Rabi model: which of two sectors lies lower

A doublet (σz = ±1, σ₊ = σ₋† = |↑⟩⟨↓|) couples to an untruncated oscillator a. In units of a's quantum,
H = a†a + 0.25σz + 0.8(a + a†)(σ₊ + σ₋).
E₁ is the lowest energy among the states that H connects to |0,↓⟩ (no quanta), and E₂ the same for |0,↑⟩. Enclose E₂ − E₁.

Bounds are rounded outwards (lower ones down, upper ones up), and pivots are rounded down. Gaps come from the printed numbers.

First sector. aσ₊ annihilates |0,↓⟩, and a†σ₊ and a†σ₋ alternately generate |0,↓⟩, |1,↑⟩, |2,↓⟩, |3,↑⟩, |4,↓⟩, …. In this chain d(n) = ⟨n|H|n⟩ and β(n) = ⟨n−1|H|n⟩², counting sites from 0.
|2j,↓⟩: d(2j) = 2j − 0.25, β(2j) = 0.64(2j).
|2j+1,↑⟩: d(2j+1) = (2j+1) + 0.25 = 2j + 1.25, β(2j+1) = 0.64(2j+1).
Thus d = −0.25, 1.25, 1.75, 3.25, 3.75, 5.25, 5.75, 7.25, … and β = 0, 0.64, 1.28, 1.92, 2.56, 3.2, 3.84, 4.48, ….

Second sector. aσ₋ annihilates |0,↑⟩, and a†σ₋ and a†σ₊ alternately generate |0,↑⟩, |1,↓⟩, |2,↑⟩, |3,↓⟩, |4,↑⟩, ….
|2j,↑⟩: d(2j) = 2j + 0.25, β(2j) = 0.64(2j).
|2j+1,↓⟩: d(2j+1) = (2j+1) − 0.25 = 2j + 0.75, β(2j+1) = 0.64(2j+1).
Thus d = 0.25, 0.75, 2.25, 2.75, 4.25, 4.75, 6.25, 6.75, … and β = 0, 0.64, 1.28, 1.92, 2.56, 3.2, 3.84, 4.48, ….

In the first sector, ψ = (20, −12, 7, −3, 1) has Σψ² = 603 and Σdψ² = −100 + 180 + 85.75 + 29.25 + 3.75 = 198.75, and the links subtract 2(240√0.64 + 84√1.28 + 21√1.92 + 3√2.56) ≥ 641.86, so ⟨H⟩ ≤ (198.75 − 641.86)/603 ≤ −0.734. For any weight q > 0, a link can lower the energy by at most qψ(n)² + (β/q)ψ(n−1)², by a completed square. So H ≥ diag R, with R(n) = d(n) − q(n) − β(n+1)/q(n+1) and q(0) = 0. In the second sector, q(2j) = 0.8(2j) and q(2j+1) = 0.8(2j+1) give
R(2j) = 2j + 0.25 − 0.8(2j) − 0.8 = 0.4j − 0.55,
R(2j+1) = 2j + 0.75 − 0.8(2j+1) − 0.8 = 0.4j − 0.85.
Beyond site 5, R(n) ≥ R(7) = 0.35 ≥ x = −0.601, so there the pivots of H − x, eliminated inwards by p(n) = d(n) − x − β(n+1)/p(n+1), are at least q(n). From q(6) = 4.8, rounding down:
p(5): 5.351 − 3.84/4.8 → 4.551
p(4): 4.851 − 3.2/4.551 → 4.147
p(3): 3.351 − 2.56/4.147 → 2.733
p(2): 2.851 − 1.92/2.733 → 2.148
p(1): 1.351 − 1.28/2.148 → 0.755
p(0): 0.851 − 0.64/0.755 → 0.003
All are positive, so E₂ ≥ −0.601 > −0.734 ≥ E₁.

Conversely, for E₂, ψ = (47, −50, 26, −13, 5, −2) has Σψ² = 5583 and Σdψ² = 552.25 + 1875 + 1521 + 464.75 + 106.25 + 19 = 4538.25, and the links subtract 2(2350√0.64 + 1300√1.28 + 338√1.92 + 65√2.56 + 10√3.2) ≥ 7882, so ⟨H⟩ ≤ (4538.25 − 7882)/5583 ≤ −0.598. For E₁, q(2j) = 0.8(2j) and q(2j+1) = 0.8(2j+1) give
R(2j) = 2j − 0.25 − 0.8(2j) − 0.8 = 0.4j − 1.05,
R(2j+1) = 2j + 1.25 − 0.8(2j+1) − 0.8 = 0.4j − 0.35.
Beyond site 4, R(n) ≥ R(6) = 0.15 ≥ x = −0.738, and from q(5) = 4:
p(4): 4.488 − 3.2/4 → 3.688
p(3): 3.988 − 2.56/3.688 → 3.293
p(2): 2.488 − 1.92/3.293 → 1.904
p(1): 1.988 − 1.28/1.904 → 1.315
p(0): 0.488 − 0.64/1.315 → 0.001
Hence 0.133 ≤ E₂ − E₁ ≤ −0.598 + 0.738 = 0.14.

With more digits, and the two gaps' sum relative to the splitting of about 0.137:
last site kept | E₁ | E₂ | both gaps/splitting | decided | time
1 | [−0.78, −0.59] | [−0.72, −0.33] | 4.2 | no | 7 ms
2 | [−0.759, −0.698] | [−0.613, −0.530] | 1.1 | yes | 6 ms
4 | [−0.7369, −0.7350] | [−0.6001, −0.5968] | 0.038 | yes | 7 ms
5 | [−0.73639, −0.73617] | [−0.59957, −0.59907] | 0.0053 | yes | 6 ms
7 | [−0.7363398, −0.7363377] | [−0.5994383, −0.5994332] | 5.3e-5 | yes | 6 ms
So 0.1368994 ≤ E₂ − E₁ ≤ 0.1369066 from the last row, against 0.5 without the coupling. The last row's upper states have ⟨a†a⟩ ≈ 0.468 and ⟨σz⟩ ≈ −0.486, against ⟨a†a⟩ ≈ 0.809 and ⟨σz⟩ ≈ 0.046 (uncertified).

With the couplings scaled by λ:
λ | E₂ − E₁
0.25 | [0.452, 0.453]
0.5 | [0.347, 0.348]
0.75 | [0.234, 0.235]
1 | [0.136, 0.137]
1.25 | [0.0680, 0.0681]
1.5 | [0.0285, 0.0286]
2 | [0.00303, 0.00304]